The one-dimensional soft-Coulomb model of [Li–H–He]³⁺

Three electrons on a continuous line repel by w(r) = 1/√(r² + 0.5625), in atomic units. Fixed nuclei of charges 3, 1 and 2 at x = −4, 0 and 4 attract each with v(x) = −3/√((x + 4)² + 0.5625) − 1/√(x² + 0.5625) − 2/√((x − 4)² + 0.5625). E is the lowest doublet, and E′ the lowest quartet. Nuclear repulsion is not included.

Bounds, including those on v, orbital energies and Onsager's cost, are rounded outwards (lower ones down, upper ones up). Gaps and the percentage recovered come from the printed numbers.

Cutting the line at ±11 with Neumann conditions can only lower E, and v ≥ −0.650 outside. With one, two or three electrons out there, their repulsion dropped and the rest bounded as below, the energy is at least −6.035 − 0.650 = −6.685, −3.516 − 2 × 0.650 = −4.816 or −3 × 0.650 = −1.950. So a lower bound for |x| < 11 holds on the whole line, up to −6.685.

At the nuclei, v(−4) = −4 − 1/√16.5625 − 2/√64.5625 = −4.495, v(0) = −3/√16.5625 − 4/3 − 2/√16.5625 = −2.562 and v(4) = −3/√64.5625 − 1/√16.5625 − 8/3 = −3.286. Inside the cuts, orbitals 1 to 6 have energies of at least −3.516, −2.540, −2.241, −2.049, −1.651, −1.446. Dropping w gives E ≥ −2 × 3.516 − 2.540 = −9.572.

Onsager: w is positive definite, so the three electrons with countercharges 1.5, 0.2 and 0.7 at −4, 0 and 4 have energy ≥ 0, self-terms included. In place of their repulsion, v becomes −1.5/√((x + 4)² + 0.5625) − 0.8/√(x² + 0.5625) − 1.3/√((x − 4)² + 0.5625), at a cost of ½(3 + 1.5² + 0.2² + 0.7²)w(0) + 0.44w(4) + 1.05w(8) ≤ 4.093. The new levels inside the cuts give E ≥ −2 × 1.740 − 1.563 − 4.093 = −9.136, recovering 35% of w's effect (about 1.26).

A preliminary trial state gives E ≤ −8.31. Bazley's inequality w ≥ P[P(w + c)⁻¹P]⁻¹P − c holds for any projection P and shift c > 0. If P keeps the orbital products with energy under the cutoff −8.31 + 3c, all others stay at or above −8.31, and a finite matrix gives the bound. Projected singly, the pairs in the orbitals (1,1,2), even or odd under exchange, would trade means for harmonic means:
pair | number | ⟨w⟩ | 1/⟨1/(w + 0.2)⟩ − 0.2
(1,1) even | 1 | 1.022 | 0.956
(1,2) odd | 1.5 | 0.130 − 7×10⁻⁶ ≈ 0.130 | 0.129
(1,2) even | 0.5 | 0.130 + 7×10⁻⁶ ≈ 0.130 | 0.129
First order is about −9.572 + 1.022 + 1.5 × 0.130 + 0.5 × 0.130 ≈ −8.290. The cutoff −7.71 keeps 16 doublets and gives −8.355. The best trial state's main configurations in the first eight orbitals have these uncertified weights.
orbitals | energy | in that matrix's lowest state | in the best trial state
(1,1,2) | −2 × 3.516 − 2.540 = −9.572 | 0.9974 | 0.9854
(1,2,6) | −3.516 − 2.540 − 1.446 = −7.502 | left out | 0.0036
(1,2,5) | −3.516 − 2.540 − 1.651 = −7.707 | left out | 0.0023
(2,3,4) | −2.540 − 2.241 − 2.049 = −6.830 | left out | 0.0013
(1,2,3) | −3.516 − 2.540 − 2.241 = −8.297 | 0.0008 | 0.0013
(2,3,3) | −2.540 − 2 × 2.241 = −7.022 | left out | 0.0012
(1,2,4) | −3.516 − 2.540 − 2.049 = −8.105 | 0.0002 | 0.0006
all others | – | 0.0016 | 0.0043

Rayleigh–Ritz with walls at ±11 gives upper bounds, and gaps are relative to w's effect, 1.26.
c | cutoff | Neumann states | lower | upper | gap | time
0.2 | −7.71 | 16 | −8.355 | −8.290 | 5.2% | 50 ms
0.5 | −6.81 | 48 | −8.330 | −8.308 | 1.7% | 60 ms
1 | −5.31 | 193 | −8.3201 | −8.3129 | 0.57% | 0.096 s
2 | −2.31 | 1118 | −8.3160 | −8.3145 | 0.12% | 0.92 s
So −8.3160 ≤ E ≤ −8.3145. The trial state has ⟨Σw⟩ ≈ 1.22 and largest natural occupations 1.992, 1.000, 0.007, 0.001, with 1.99, 0.02 and 0.99 electrons nearest to x = −4, 0 and 4.

The same method encloses the other state.
state | bound without w (inside the cuts) | main orbitals and weight | lower | upper | minus E
lowest quartet | −8.297 | (1,2,3), 79% | −7.553292 | −7.553259 | [0.761208, 0.762741]

Moving the three nuclei gives:
spacings | nuclear repulsion | that plus E | E′ − E
3, 3 | 5w(3) + 6w(6) = 2.6092 | [−6.2014, −6.1986] | [0.68146, 0.68451]
3.5, 3.5 | 5w(3.5) + 6w(7) = 2.2491 | [−6.2761, −6.2732] | [0.71530, 0.71837]
4, 4 | 5w(4) + 6w(8) = 1.97532 | [−6.3407, −6.3391] | [0.761208, 0.762741]
4.5, 4.5 | 5w(4.5) + 6w(9) = 1.7604 | [−6.3979, −6.3948] | [0.80502, 0.80840]
5.5, 5.5 | 5w(5.5) + 6w(11) = 1.4449 | [−6.4886, −6.4811] | [0.87485, 0.88244]
The total falls at each step outwards.